A two-dimensional donor in a 60° sector with a harmonic potential: Temple and Lehmann bounds

In effective atomic units, H = −½∇² − 1/r + ½r² acts in the 2D continuum region r < 2, 0 < φ < π/3, with ψ = 0 at r = 2 and ψ = 0 on the flat part of the boundary. Enclose E, the second level with the angular factor sin 3φ. Levels are counted within that sector.

Bounds, including intermediate ones, are rounded outwards (lower ones down, upper ones up). Gaps and percentages come from the printed numbers.

If E < ρ ≤ E₃, the third level, then (H − E)(H − ρ) ≥ 0. That gives Temple's E ≥ ⟨H⟩ − variance/(ρ − ⟨H⟩) whenever ⟨H⟩ < ρ. The term ½r² is at least 0. Removing the wall at r = 2 lowers every level, to the Coulomb level n = 3 + 5/2 = 11/2, so E₃ ≥ −1²/(2·5.5²) ≥ −0.01653. A share 0.044 of the kinetic energy holds −1/r above its level n = 7/2, −(2/49)/0.044. The other 0.956 sees the empty cavity, whose third level exceeds 21.17, so E₃ ≥ 0.956·21.17 − (2/49)/0.044 ≥ 19.31. The tangent 1/r ≤ (23/32)/r² + 8/23 turns the empty cavity's Bessel order 3 into 11/4. That function's third positive zero exceeds 12.67, so E₃ ≥ 12.67²/8 − 8/23 ≥ 19.71. Rounding down, take ρ = 19.7.

The angular factor is an eigenfunction of the angular Laplacian with eigenvalue −9. Put r = 2x and write the radial function as r³ f(x). On 0 < x < 1,
  Hf = [−x f″ − 7f′ − (4 − 16x³)f]/(8x).
The measure is x⁷ dx, and f needs f(1) = 0. The first three basis functions are
  f₁ = 1 − x,  Hf₁ = (3/8)/x + 1/2 + 2x² − 2x³
  f₂ = x − x²,  Hf₂ = −(7/8)/x + 3/2 + ½x + 2x³ − 2x⁴
  f₃ = x² − x³,  Hf₃ = −2 + (23/8)x + ½x² + 2x⁴ − 2x⁵
i, j | ⟨fᵢ, fⱼ⟩ | ⟨fᵢ, Hfⱼ⟩ | ⟨Hfᵢ, Hfⱼ⟩
1, 1 | 1/360 | 3697/221760 | 94027/640640
1, 2 | 1/495 | 5393/411840 | 33841/240240
2, 2 | 1/660 | 31397/2882880 | 278647/1921920
1, 3 | 1/660 | 2533/240240 | 3142537/23063040
2, 3 | 1/858 | 6607/720720 | 5237633/35642880
3, 3 | 1/1092 | 3841/480480 | 1161469/7539840

The 2×2 secular equation ε² − 20.4100ε + 79.0903 ≈ 0 has roots 5.1999 and 15.211 (rounded up), so E ≤ 15.211. Lehmann's vector, which maximizes the Temple bound, is near
  f = 3f₁ − 2f₂ = 3 − 5x + 2x²,
  Hf = (23/8)/x − 3/2 − x + 6x² − 10x³ + 4x⁴,
with ⟨H⟩ = 105125/19656 ≈ 5.348 and variance 2.271. Subtracting 2.271/14.35 ≈ 0.158 gives E ≥ 5.190.
The 3×3 secular equation ε³ − 47.4196ε² + 577.866ε − 1862.51 ≈ 0 has roots 5.1954, 11.773 and 30.452 (rounded up), so E ≤ 11.773. Lehmann's vector is near
  f = 16f₁ − 39f₂ + 22f₃ = 16 − 55x + 61x² − 22x³,
  Hf = (321/8)/x − 189/2 + (175/4)x + 43x² − 110x³ + 122x⁴ − 44x⁵,
with ⟨H⟩ = 147805/12496 ≈ 11.828 and variance 2.548. Subtracting 2.548/7.872 ≈ 0.324 gives E ≥ 11.504.

More polynomials close the gap, which is given relative to Δ = E₃ − E ≈ 9.09:
functions | Ritz upper | Temple with Ritz's vector | Lehmann lower | gap/Δ | seconds
2 | 15.3 | −24.9 | 5.2 | 1.1 | 0.002
3 | 11.78 | 10.97 | 11.51 | 0.030 | 0.003
4 | 11.77 | 11.17 | 11.54 | 0.025 | 0.005
5 | 11.7123 | 11.6679 | 11.7041 | 9.0e-4 | 0.006
7 | 11.71103 | 11.71036 | 11.71085 | 2.0e-5 | 0.009
9 | 11.7110149 | 11.7110111 | 11.7110138 | 1.2e-7 | 0.02
12 | 11.711014852413 | 11.711014852369 | 11.711014852391 | 2.4e-12 | 0.02

The lower bound that each floor gives, with three functions (the last is min Hψ/ψ for a polynomial with two nodes):
floor | ρ | Lehmann
free atom | −0.01653 | no bound
shared kinetic energy | 19.31 | 11.493
inverse-square tangent | 19.71 | 11.510
local energy | 20.79 | 11.550
At ρ = 19.7, raising the lower bound from 11.51 to 11.711014852391 closes 74% of the 3-function gap.

Local-energy bounds on the same level with ∂ψ/∂r = −σψ at r = 2:
σ | lower | upper
0 | 8.0004 | 8.0005
0.5 | 8.3078 | 8.3079
5 | 10.0766 | 10.0767
∞ (ψ = 0) | 11.7110 | 11.7111